Extended Bose–Hubbard model on the square–octagon lattice at fixed chemical potential: moment bootstrap

Each site of the infinite square–octagon lattice (the 4.8.8 tiling, whose squares are joined by link bonds) holds any number of bosons, n = b†b. A site has 2 square bonds and 1 link bond.
H = −Σ_square (b_i†b_j + h.c.) − ½ Σ_link (b_i†b_j + h.c.) + Σ_square n_i n_j + ½ Σ_link n_i n_j + (3/2) Σ n_i(n_i − 1) − (3/2) Σ n_i.
Bound e, the lowest energy per site over all particle numbers.

Bounds and proved ranges are rounded outwards (lower ends down, upper ends up). Gaps come from the rounded bounds.

For a first lower bound, dropping (b_i − b_j)†(b_i − b_j) ≥ 0 and n_i n_j ≥ 0 from every bond leaves (3/2)n(n − 1) − 4n on each site. For n = 0, 1, 2, … this convex function starts 0, −4, −5, −3, 2, so e ≥ −5.

Trial states give the upper bounds −1.735 from a mean-field product with ⟨n⟩ = 0.85 and |⟨b⟩| = 0.88; −1.915 from a product of clusters of 4 sites.

The bootstrap works with the moments of a large periodic lattice's ground state, which stays a ground state when averaged over the space group, complex conjugation and the global phase. Let 1 be a neighbour of site 0 across a square bond and 2 be a neighbour across a link bond, and average over the choices. Then
e = −(3/2)⟨n⟩ + (3/2)⟨b†²b²⟩ − 2⟨b₀†b₁⟩ − ½⟨b₀†b₂⟩ + ⟨n₀n₁⟩ + ¼⟨n₀n₂⟩.
Minimizing this under constraints that the ground state obeys gives a lower bound. For any operators O, the matrix ⟨O†O′⟩ is positive (positivity), and ⟨[H, O]⟩ = 0 (stationarity). As no O can lower the energy, the matrix G(O, O′) = ½⟨O†[H, O′] + O′†[H, O]⟩ is positive too (stability). For example,
G(b, b) = (3/2)⟨n⟩ − 3⟨b†²b²⟩ + 2⟨b₀†b₁⟩ + ½⟨b₀†b₂⟩ − 2⟨n₀n₁⟩ − ½⟨n₀n₂⟩
G(b†, b†) = −3/2 + 7⟨n⟩ + 3⟨b†²b²⟩ − 2⟨b₀†b₁⟩ − ½⟨b₀†b₂⟩ + 2⟨n₀n₁⟩ + ½⟨n₀n₂⟩
G(n, n) = 2⟨b₀†b₁⟩ + ½⟨b₀†b₂⟩
G(b², b²) = −6⟨b†³b³⟩ + 4⟨b₀†²b₀b₁⟩ + ⟨b₀†²b₀b₂⟩ − 4⟨b₀†²b₁†b₀²b₁⟩ − ⟨b₀†²b₂†b₀²b₂⟩
G(b†b², b†b²) = −(3/2)⟨b†²b²⟩ − (15/2)⟨b†³b³⟩ − 3⟨b†⁴b⁴⟩ + 4⟨b₀†²b₀b₁⟩ + ⟨b₀†²b₀b₂⟩ − 2⟨b₀†²b₁†b₀²b₁⟩ − ½⟨b₀†²b₂†b₀²b₂⟩ + 2⟨b₀†³b₀²b₁⟩ + ½⟨b₀†³b₀²b₂⟩ − 2⟨b₀†³b₁†b₀³b₁⟩ − ½⟨b₀†³b₂†b₀³b₂⟩
G(b†², b†²) = 46⟨n⟩ + 36⟨b†²b²⟩ + 6⟨b†³b³⟩ − 8⟨b₀†b₁⟩ − 2⟨b₀†b₂⟩ + 16⟨n₀n₁⟩ + 4⟨n₀n₂⟩ − 4⟨b₀†²b₀b₁⟩ − ⟨b₀†²b₀b₂⟩ + 4⟨b₀†²b₁†b₀²b₁⟩ + ⟨b₀†²b₂†b₀²b₂⟩
G(b, b†b²) = −(3/2)⟨b†²b²⟩ − 3⟨b†³b³⟩ + 2⟨b₀†²b₀b₁⟩ + ½⟨b₀†²b₀b₂⟩ − 2⟨b₀†²b₁†b₀²b₁⟩ − ½⟨b₀†²b₂†b₀²b₂⟩

The first rung is positivity for the operators 1, b₀², b₀³, and b, b† and n on site 0 and its 3 neighbours. Later rungs add stationarity and stability, which grow with the moments in use, and these groups of operators with their adjoints (not counting any that the first rung has):
hops (6 operators): b_i†b_j, n_j on bonds at site 0
far (48 operators): b within four steps
two-step (16 operators): b_i†b_k for two-step paths that contain site 0
cubics (32 operators): b_i, n_i b_i, n_i b_j, b_i†b_j² on the hops' bonds
pairs (13 operators): b_i², b_i b_j there
quartics (19 operators): b_i†²b_i², b_i†²b_i b_j, n_i n_j there
integers: ⟨O†(n₀ − m)(n₀ − m − 1)O′⟩ is positive, for m = 0…3 and O of degree 2 or less
Each dual certificate is checked in interval arithmetic. Its residual is controlled by a priori bounds ⟨b†ᵏbᵏ⟩ ≤ 2.4, 3.2, 3.5, 4.8, … for k = 1, 2, …, which follow from G(bᵏ, bᵏ) ≥ 0.

Each row keeps the earlier constraints. Where there was a choice, the first column shows the gap that each candidate would leave, and the best was taken. Gaps to −1.915 are relative to the size of the best trial state's hopping energy, which is 2.00.
gap if added | added | moments | largest matrix | e ≥ | gap | seconds (other candidates excluded)
– | first rung | 11 | 5 | −2.751 | 42% | 0.03
– | stationarity and stability | 30 | 5 | −2.751 | 42% | 0.04
hops 13%, far 42%, two-step 20%, cubics 21%, pairs 42%, quartics 42%, integers 42% | hops | 100 | 11 | −2.181 | 13% | 0.06
far 13%, two-step 9.9%, cubics 11%, pairs 12%, quartics 11%, integers 13% | two-step | 125 | 27 | −2.113 | 9.9% | 0.09
far 9.6%, cubics 8.6%, pairs 7.9%, quartics 7.4%, integers 9.9% | quartics | 275 | 46 | −2.063 | 7.4% | 0.1
far 7.0%, cubics 6.5%, pairs 7.0%, integers 7.2% | cubics | 584 | 46 | −2.045 | 6.5% | 0.6
far 4.8%, pairs 6.4%, integers 6.5% | far | 1776 | 46 | −2.011 | 4.8% | 6
pairs 4.8%, integers 4.8% | integers | 1783 | 46 | −2.010 | 4.8% | 9
– | pairs | 1783 | 46 | −2.009 | 4.7% | 8
The last rung has 168 stationarity equations. Its gap is 7.7% without stability, 6.9% without hops, 6.5% without two-step, 6.4% without cubics, 6.4% without far, 6.1% without quartics, 5.1% without stationarity, 4.8% without integers and 4.8% without pairs.

Some optimal moments of the first and last rungs follow. They are uncertified, and quantities at an optimum use their unrounded values. Extremizing a moment on the last rung, with the energy held below the best trial state's, proves a range for it. A dash marks a first-rung moment that isn't in e, or a range that wasn't calculated.
moment | first rung | last rung | proved range
⟨n⟩ | 1.00 | 0.89 | 0.77 to 1.00
⟨b†²b²⟩ | 0.00 | 0.39 | 0.24 to 0.55
⟨b₀†b₁⟩ | 1.00 | 0.84 | 0.69 to 0.93
⟨b₀†b₂⟩ | 1.000 | 0.756 | –
⟨n₀n₁⟩ | 1.000 | 0.619 | –
⟨b†³b³⟩ | – | 0.081 | –
At the last optimum, G(b, b†b²)² ≤ G(b, b) G(b†b², b†b²) reads 0.147² ≤ 0.627 × 0.867. The bounds leave open whether the density is exactly 1. In all, −2.009 ≤ e ≤ −1.915. Fitted to the last rung's moments, the operator A ≈ b₀ + 0.26n₀b₀ − 0.62 Σ_square b_j − 0.32 Σ_link b_j + 0.12n₀ Σ_square b_j + 0.012n₀ Σ_link b_j + 0.16 Σ_square n_j b_j + 0.055 Σ_link n_j b_j has ⟨A†A⟩ = 0.0071 before rounding, against 0.89 for its first term alone, so its square is a nearly tight constraint.

With stationarity, stability, hops, two-step and quartics added, at other chemical potentials:
coefficient of Σ n | e ≥ | trial state's e | ⟨n⟩
0 | −0.94 | −0.81 | 0.39 to 0.75
−3/4 | −1.45 | −1.30 | 0.53 to 0.89
−9/4 | −2.79 | −2.62 | 0.81 to 1.18
−3 | −3.63 | −3.44 | 0.96 to 1.32